Ground-state phase diagram of the 4-state Potts model on the chain

The infinite chain has a site at every integer x, and R is the distance between two sites. Each site has one of 4 colours s, and H = Σ J δ(sᵢ, sⱼ), counting each pair once, with couplings labelled by symmetry class.

class | R² | example | pairs per site
1 | 1 | 0 to 1 | 1
4 | 16 | −3 to 1 | 1
5 | 25 | −4 to 1 | 1

Bound the ground-state energy per site, E₀, for all real J₁, J₄ and J₅.

With spatial averages P = ⟨δ(sᵢ, sⱼ)⟩, the energy per site is E = J₁P₁ + J₄P₄ + J₅P₅. An inequality that holds in every state of a small cluster can be averaged over all the cluster's symmetry images. That makes it a linear constraint on these moments in any configuration, periodic or not. Below, a, b, c, … are the values on a cluster's sites, in order, and brackets give the classes of their pairs.

On the straight row a at −4, b at 0, c at 1 [bc in class 1; ab in 4; ac in 5], weights 1, −1, 1 give ⟨Σ N²⟩ = 3 − 2P₁ − 2P₄ + 2P₅ ≥ 1, or L₁ = 1 − P₁ − P₄ + P₅ ≥ 0. Here N is the total weight of the sites of one colour, and 4 integers with a given sum have the least Σ N² when as equal as possible.
On the sites of L₁, weights 1, 1, −1 give ⟨Σ N²⟩ = 3 − 2P₁ + 2P₄ − 2P₅ ≥ 1, or L₂ = 1 − P₁ + P₄ − P₅ ≥ 0.
On the sites of L₁, weights −1, 1, 1 give ⟨Σ N²⟩ = 3 + 2P₁ − 2P₄ − 2P₅ ≥ 1, or L₃ = 1 + P₁ − P₄ − P₅ ≥ 0.
On the straight row a at 3, b at 2, c at 1, d at 0, e at −1 [ab, bc, cd, de in 1; ea in 4], one of a = b, b = c, c = d, d = e, e ≠ a must fail. Their failure rates obey 4(1 − P₁) + (P₄) ≥ 1, or L₄ = 3 − 4P₁ + P₄ ≥ 0.

These, with the obvious P₁ ≥ 0, P₄ ≥ 0 and P₅ ≥ 0, enclose a polytope with 7 vertices. As E is linear, its least value at a vertex bounds E₀ from below.

vertex | k with Lₖ = 0 | P₁ | P₄ | P₅ | E
I | 1, 2, 3, 4 | 1 | 1 | 1 | J₁ + J₄ + J₅
II | 1, 3 | 0 | 1 | 0 | J₄
III | – | 0 | 0 | 0 | 0
IV | 2, 3 | 0 | 0 | 1 | J₅
V | 2, 4 | 3/4 | 0 | 1/4 | (3J₁ + J₅)/4
VI | 1, 4 | 4/5 | 1/5 | 0 | (4J₁ + J₄)/5
VII | 4 | 3/4 | 0 | 0 | 3J₁/4

Periodic structures realize these:
I: colour 1 everywhere.
II: colour 1 where x ≡ 0 mod 2; otherwise colour 2 (2-site cell).
III: colour 1 where x ≡ 0 mod 3; colour 2 for 2; otherwise colour 3 (3-site cell).
IV: colour 1 where x ≡ 0 mod 5; colour 2 for 1; colour 3 for 3; otherwise colour 4 (5-site cell).
V: colour 1 where x ≡ 0, 1, 2, 3 mod 8; otherwise colour 2 (8-site cell).
VI: colour 1 where x ≡ 0, 1, 2, 3, 4 mod 10; otherwise colour 2 (10-site cell).
VII: colour 1 where x ≡ 0, 1, 2, 3 mod 12; colour 2 for 4, 5, 6, 7; otherwise colour 3 (12-site cell).

As all 7 are realized, the bound is always exact. A realized vertex is a ground state wherever no adjacent vertex (in brackets) is lower:
I: J₁ + J₅ ≤ 0 (II), J₁ + J₄ ≤ 0 (IV), J₁ + 4J₄ + 3J₅ ≤ 0 (V), J₁ + 4J₄ + 5J₅ ≤ 0 (VI).
II: J₁ + J₅ ≥ 0 (I), J₄ ≤ 0 (III), J₅ ≥ J₄ (IV), J₁ ≥ J₄ (VI).
III: J₄ ≥ 0 (II), J₅ ≥ 0 (IV), J₁ ≥ 0 (VII).
IV: J₁ + J₄ ≥ 0 (I), J₄ ≥ J₅ (II), J₅ ≤ 0 (III), J₁ ≥ J₅ (V).
V: J₁ + 4J₄ + 3J₅ ≥ 0 (I), J₅ ≥ J₁ (IV), J₅ ≤ 0 (VII).
VI: J₁ + 4J₄ + 5J₅ ≥ 0 (I), J₄ ≥ J₁ (II), J₁ + 4J₄ ≤ 0 (VII).
VII: J₁ ≤ 0 (III), J₅ ≥ 0 (V), J₁ + 4J₄ ≥ 0 (VI).

The last table starts from the box in which each moment has its own range, and admits the Lₖ by cluster size. It counts the region's vertices and those that a structure realizes. The searches whose results were kept took under 0.01 s, with candidate clusters and inequalities already listed.

inequalities | vertices | realized | relative volume
none | 8 | 4 | 2.08
up to 3 sites | 5 | 4 | 1.04
up to 5 sites | 7 | 7 | 1.00